Ground state of a quantum graph with four independent loops and four Dirichlet ends

The wires are AB, AD, AF, BC, BE, CF, DE, DF, FG, GH, GI, HI, CO, EO, HO, IO of length 1. On each, the Hamiltonian is −d²/dx². At an end marked O, ψ = 0. At the vertices A to I, ψ is continuous and its outgoing slopes add up to zero. Bound the lowest level λ₁.

Bounds are rounded outwards (lower ones down, upper ones up), and the tabulated energies are rounded up. Gaps come from the printed bounds.

The total length is 16, and every point has two routes to O that share no wire, so rearrangement onto an interval gives λ₁ ≥ π²/256 ≥ 0.0385.

The torsion function w solves −w″ = 1. Its vertex values, named after the vertices, obey Σ(own − neighbour's)/ℓ = Σℓ/2, summed over a vertex's wires, of lengths ℓ:

6A − 2B − 2D − 2F = 3
−2A + 6B − 2C − 2E = 3
−2B + 6C − 2F = 3
−2A + 6D − 2E − 2F = 3
−2B − 2D + 6E = 3
−A − C − D + 4F − G = 2
−2F + 6G − 2H − 2I = 3
−2G + 6H − 2I = 3
−2G − 2H + 6I = 3

So (A, B, C, D, E, F, G, H, I) = (4004, 3504, 2730, 3822, 2776, 3684, 2844, 1923, 1923)/668.

wire | ℓ | w, with x from the first end | maximum | ∫w | ∫w²
AB | 1 | 1001/167 − 83x/334 − x²/2 | 5.994 at A | 5.7031 | 32.57
AD | 1 | 1001/167 + 38x/167 − x²/2 | 6.020 at x = 38/167 | 5.9411 | 35.30
AF | 1 | 1001/167 + 7x/334 − x²/2 | 5.994 at x = 7/334 | 5.8378 | 34.10
BC | 1 | 876/167 − 110x/167 − x²/2 | 5.246 at B | 4.7495 | 22.67
BE | 1 | 876/167 − 197x/334 − x²/2 | 5.246 at B | 4.7839 | 22.99
CF | 1 | 1365/334 + 322x/167 − x²/2 | 5.515 at F | 4.8842 | 24.03
DE | 1 | 1911/334 − 178x/167 − x²/2 | 5.722 at D | 5.0220 | 25.43
DF | 1 | 1911/334 + 49x/167 − x²/2 | 5.765 at x = 49/167 | 5.7016 | 32.51
FG | 1 | 921/167 − 253x/334 − x²/2 | 5.515 at F | 4.9696 | 24.83
GH | 1 | 711/167 − 587x/668 − x²/2 | 4.257 at G | 3.6514 | 13.49
GI | 1 | 711/167 − 587x/668 − x²/2 | 4.257 at G | 3.6514 | 13.49
HI | 1 | 1923/668 + x/2 − x²/2 | 3.004 at x = 1/2 | 2.9621 | 8.78
CO | 1 | 1365/334 − 599x/167 − x²/2 | 4.087 at C | 2.1267 | 5.92
EO | 1 | 694/167 − 1221x/334 − x²/2 | 4.156 at E | 2.1612 | 6.11
HO | 1 | 1923/668 − 1589x/668 − x²/2 | 2.879 at H | 1.5227 | 3.01
IO | 1 | 1923/668 − 1589x/668 − x²/2 | 2.879 at I | 1.5227 | 3.01

For a positive function, the least value of −w″/w is a lower bound (Barta), so λ₁ ≥ 1/max w ≥ 0.1661. As a trial state, w gives λ₁ ≤ ∫w/∫w² ≈ 65.191/308.24, at most 0.2115.

Grounding one more vertex (ψ = 0 there) gives a lowest level of at most λ₂. The new torsion function peaks at 2.482 for A, 3.024 for B, 29/8 for C, 2.555 for D, 3.581 for E, 2.070 for F, 4.368 for G, 5.329 for H and 5.329 for I. With F grounded it has A = 33/19, B = 39/19, C = 45/38, D = 63/38, E = 33/19, G = 3/2, H = 3/2, I = 3/2 and peaks on AB and on BE, so Barta gives λ₂ ≥ 0.483.

The energy of w is 65.191/308.24 ≈ 0.2115, and its variance is 16/308.24 − 0.2115² ≈ 0.00718. Temple's bound is 0.2115 − 0.00718/(0.483 − 0.2115), so λ₁ ≥ 0.1850, above Barta's 0.1661. Each further step solves −v″ = w and replaces w by v. The table gives its energy and variance, and Temple's bound both with λ₂ ≥ 0.483 and with λ₂ ≥ 0.689, which an exact count of levels proves.

step | upper | variance | lower, with 0.483 | with 0.689 | smaller gap/upper | time so far
1 | 0.2115 | 0.00718 | 0.1850 | 0.1964 | 7.1% | <1 ms
2 | 0.207311 | 0.000165 | 0.20671 | 0.20696 | 0.17% | 2 ms
3 | 0.207022 | 1.36×10⁻⁵ | 0.206972 | 0.206993 | 0.014% | 4 ms
4 | 0.2069962 | 1.21×10⁻⁶ | 0.2069918 | 0.2069936 | 0.0013% | 7 ms